Proving Temple's hypothesis for ¹Σg⁺, ³Σu⁺ and ¹Σu⁺ in two electrons on three charges 3/4 (line, R = 2 bohr)

Two electrons move in the continuum around fixed point charges: X(1), X(2) and X(3) lie on a line in that order, with spacing R, where R = 2. In atomic units Ĥ = h₁ + h₂ + 1/r₁₂, with h = −∇²/2 − (3/4)/r_X(1) − (3/4)/r_X(2) − (3/4)/r_X(3). Energies omit the Coulomb energy among the centres, 2·(9/16)/2 + (9/16)/4 = 0.703125. The point group is D∞h, of whose rotations about the z axis only multiples of 45° are used to sort the states. In each of the sectors ¹Σg⁺ (totally symmetric), ³Σu⁺ (transforming like z) and ¹Σu⁺, the levels are E₀ ≤ E₁ ≤ …, with each multiplet counted once. How much repulsion must a bound on E₁ keep for Temple's inequality to bound E₀?

Bounds are rounded outwards (lower ones and ρ down, upper ones up). Gaps and widths come from the printed numbers, and the gaps are rounded up.

For a normalized ψ of K symmetrized correlated Gaussians, λ = ⟨Ĥ⟩ is an upper bound and r = (Ĥ − λ)ψ is the residual. If λ < ρ ≤ E₁, then (Ĥ − E₀)(Ĥ − ρ) ≥ 0, which gives Temple's E₀ ≥ λ − ‖r‖²/(ρ − λ). Even with half its kinetic energy, h is certified to stay above −1.37. So with T the electrons' kinetic energy and any s > 0, Ĥ + c ≥ (T + s)/2 for c = 2.74 + s/2. Dividing the product by Ĥ + c discounts the residual's short wavelengths, and gives the weighted bound E₀ ≥ λ − μ(ρ + c)/(ρ − λ) for a certified μ ≥ 2⟨r|(T + s)⁻¹|r⟩. Both norms are rounded up far enough to cover the rounding of λ.

The states of h below −0.122 are counted by the eigenvalues above 1 of its Birman–Schwinger kernel. Expanding that in 1518 Sturmians, with a bound on the rest, shows that eigenvalue number 31 is at most 0.96, so there are only 30: 6×σg + 4×σu + 4×πu + 2×πg + 2×δg + δu + φu. Gaussian orbitals |i⟩ approximate those, and 3×σg + πg + δg + 2×σu + 2×πu more allow for correlation. Bounds on their residuals prove h ≥ Σ eᵢ|i⟩⟨i| − 0.122(1 − P), where P projects on all 43. These are the main ones used below, with their radius about the centre of charge, their mean inverse distance from each kind of centre (which shows where they sit) and their e:

orbital | √⟨r²⟩ | ⟨1/r_X(1)⟩ | ⟨1/r_X(2)⟩ | e
1σg | 1.81 | 0.54 | 0.86 | −1.0136
1σu | 2.63 | 0.61 | 0.46 | −0.7174
2σg | 3.81 | 0.38 | 0.49 | −0.4352
3σg | 4.6 | 0.31 | 0.28 | −0.3378
2σu | 6.1 | 0.23 | 0.21 | −0.2841
4σg | 8.1 | 0.18 | 0.21 | −0.2141
5σg | 9.2 | 0.16 | 0.15 | −0.1791
3σu | 7.9 | 0.16 | 0.15 | −0.1670
4σu | 11 | 0.13 | 0.12 | −0.1569

Without repulsion a configuration has its bare energy, the sum of its e. A state with an electron outside P is only known to lie above −1.0136 − 0.122 = −1.1356, a ceiling on every bound from these orbitals. Bazley's projection restores part of the repulsion: by Cauchy–Schwarz, 1/r₁₂ is at least the operator that is (Q r₁₂ Q)⁻¹ on a set Q of configurations and 0 elsewhere, so that replacement lowers every level. A bound is set either by an eigenvalue of the matrix inside Q or by something left outside. Q starts from the lowest two configurations. Each later step adds the lowest one outside if that holds the bound down, and otherwise the one that gains most at that step. The first few give a certificate: with their bare energies D on a diagonal and a rounded matrix M ≥ Q r₁₂ Q, completing squares in D + M⁻¹ − x leaves as many negative ones as there are eigenvalues below x. That is done with the exact M⁻¹ and shown rounded, without terms under 0.0005, and rounding M and x can leave it a little below the table's row for the same configurations. The conclusions use each table's last row, and not these short certificates. Each table also shows how far below λ the two bounds on E₀ fall with that ρ, rounded up.

¹Σg⁺ has 9·10/2 (σg⊗σg) + 6·7/2 (σu⊗σu) + 6·7/2 (πu⊗πu) + 3·4/2 (πg⊗πg) + 3·4/2 (δg⊗δg) + 1·2/2 (δu⊗δu) + 1·2/2 (φu⊗φu) = 101 configurations. With K = 256 (81 s), λ = −1.553974315, ‖r‖² = 0.00230, s = 0.5, c = 2.99 and μ = 2.09×10⁻⁷.

added to Q | its bare energy | ρ set by | ρ | ρ − λ | Temple gap | weighted gap
nothing |  | 1σg 2σg | −1.449 | 0.104974315 | 0.0220 | 0.000003069
(1σg)² | −1.0136 − 1.0136 = −2.0272 | 1σg 2σg | −1.449 | 0.104974315 | 0.0220 | 0.000003069
1σg 2σg | −1.0136 − 0.4352 = −1.4488 | (1σu)² | −1.435 | 0.118974315 | 0.0194 | 0.000002732
(1σu)² | −0.7174 − 0.7174 = −1.4348 | 1σg 3σg | −1.352 | 0.201974315 | 0.0114 | 0.000001695
1σg 3σg | −1.0136 − 0.3378 = −1.3514 | 1σg 4σg | −1.228 | 0.325974315 | 0.00706 | 0.000001130
1σg 4σg | −1.0136 − 0.2141 = −1.2277 | 1σg 5σg | −1.193 | 0.360974315 | 0.00638 | 0.000001041
1σg 5σg | −1.0136 − 0.1791 = −1.1927 | Q's matrix | −1.180 | 0.373974315 | 0.00616 | 0.000001012
all 101 |  | Q's matrix | −1.165 | 0.388974315 | 0.00592 | 0.000000981

Dropping the repulsion already gives ρ > λ. For the first three, with x = −1.174:

rows of M | rows of M⁻¹, to four decimals | diagonal of D + M⁻¹ − x
2.33  −0.68  0.55 | 0.4642  0.0719  −0.0594 | −0.3890
−0.68  3.73  −0.80 | 0.0719  0.2938  0.0587 | 0.0190
0.55  −0.80  3.33 | −0.0594  0.0587  0.3242 | 0.0634

The quadratic form is about −0.389(v₁ − 0.185v₂ + 0.153v₃)² + 0.0725(v₃ + 0.659v₂)² + 0.0008v₂². Outside Q nothing is below 1σg 3σg at −1.3514, so E₁ ≥ −1.3514.

³Σu⁺ has 9·6 (σg⊗σu) + 6·3 (πu⊗πg) + 3·1 (δg⊗δu) = 75 configurations. With K = 256 (86 s), λ = −1.42191905, ‖r‖² = 0.00228, s = 0.5, c = 2.99 and μ = 1.80×10⁻⁷.

added to Q | its bare energy | ρ set by | ρ | ρ − λ | Temple gap | weighted gap
nothing |  | 1σg 2σu | −1.298 | 0.12391905 | 0.0184 | 0.00000246
1σg 1σu | −1.0136 − 0.7174 = −1.7310 | 1σg 2σu | −1.298 | 0.12391905 | 0.0184 | 0.00000246
1σg 2σu | −1.0136 − 0.2841 = −1.2977 | 1σg 3σu | −1.181 | 0.24091905 | 0.00947 | 0.00000136
1σg 3σu | −1.0136 − 0.1670 = −1.1806 | 1σg 4σu | −1.171 | 0.25091905 | 0.00909 | 0.00000131
1σg 4σu | −1.0136 − 0.1569 = −1.1705 | 1σu 2σg | −1.153 | 0.26891905 | 0.00848 | 0.00000123
1σu 2σg | −0.7174 − 0.4352 = −1.1526 | ceiling | −1.136 | 0.28591905 | 0.00798 | 0.00000117

Dropping the repulsion already gives ρ > λ. For the first three, with x = −1.129:

rows of M | rows of M⁻¹, to four decimals | diagonal of D + M⁻¹ − x
3.48  −0.50  −0.06 | 0.2909  0.0241  0.0024 | −0.3111
−0.50  6.04  −0.04 | 0.0241  0.1676  0.0011 | −0.0011
−0.06  −0.04  7.59 | 0.0024  0.0011  0.1318 | 0.0802

The quadratic form is about −0.311(v₁ − 0.077v₂ − 0.008v₃)² + 0.0802(v₃ + 0.016v₂)² + 0.0007v₂². Outside Q nothing is below 1σg 4σu at −1.1705, so E₁ ≥ −1.1705.

¹Σu⁺ has 9·6 (σg⊗σu) + 6·3 (πu⊗πg) + 3·1 (δg⊗δu) = 75 configurations. With K = 256 (76 s), λ = −1.27519614, ‖r‖² = 0.00278, s = 0.5, c = 2.99 and μ = 6.60×10⁻⁷.

added to Q | its bare energy | ρ set by | ρ | ρ − λ | Temple gap | weighted gap
nothing |  | 1σg 2σu | −1.298 | −0.02280386 | no bound | no bound
1σg 1σu | −1.0136 − 0.7174 = −1.7310 | 1σg 2σu | −1.298 | −0.02280386 | no bound | no bound
1σg 2σu | −1.0136 − 0.2841 = −1.2977 | 1σg 3σu | −1.181 | 0.09419614 | 0.0296 | 0.00001268
1σg 3σu | −1.0136 − 0.1670 = −1.1806 | 1σg 4σu | −1.171 | 0.10419614 | 0.0267 | 0.00001153
1σg 4σu | −1.0136 − 0.1569 = −1.1705 | 1σu 2σg | −1.153 | 0.12219614 | 0.0228 | 0.00000993
1σu 2σg | −0.7174 − 0.4352 = −1.1526 | ceiling | −1.136 | 0.13919614 | 0.0200 | 0.00000880

In this order it takes two configurations to lift ρ above λ. For the first three, with x = −1.116:

rows of M | rows of M⁻¹, to four decimals | diagonal of D + M⁻¹ − x
2.38  −0.64  −0.06 | 0.4327  0.0462  0.0037 | −0.1823
−0.64  6.00  −0.05 | 0.0462  0.1716  0.0015 | −0.0101
−0.06  −0.05  7.59 | 0.0037  0.0015  0.1318 | 0.0672

The quadratic form is about −0.182(v₁ − 0.253v₂ − 0.020v₃)² + 0.0673(v₃ + 0.036v₂)² + 0.0015v₂². Outside Q nothing is below 1σg 4σu at −1.1705, so E₁ ≥ −1.1705.

Below, E₀ is enclosed by λ and the smallest gap. Separate Ritz calculations bound E₁ from above. The width of E₀'s enclosure is given relative to the ionization energy (the ion's ground energy, from a separate trial function, less this level's upper bound: −1.013 + 1.553 = 0.540 for ¹Σg⁺, −1.013 + 1.421 = 0.408 for ³Σu⁺, −1.013 + 1.275 = 0.262 for ¹Σu⁺).

sector | leading configurations of E₀ → E₁ (uncertified) | E₀ | width | E₁ | E₁ − E₀
¹Σg⁺ | (1σg)² (87%) → 1σg 2σg (36%) | [−1.553975296, −1.553974315] | 0.00018% | [−1.165, −1.160] | [0.388, 0.394]
³Σu⁺ | 1σg 1σu (96%) → not identified | [−1.42192022, −1.42191905] | 0.00029% | [−1.136, −1.127] | [0.285, 0.295]
¹Σu⁺ | 1σg 1σu (81%) → not identified | [−1.27520494, −1.27519614] | 0.0034% | [−1.136, −1.114] | [0.139, 0.162]

The second Ritz value of ψ's Gaussians, −1.154 in ¹Σg⁺ and −1.121 in ³Σu⁺, is above E₁ and would be a false ρ. The lowest triplet is ³Σu⁺, as the same methods give ³Πu ≥ −1.2004, ³Σg⁺ ≥ −1.1955 and at least −1.1356 in every other sector.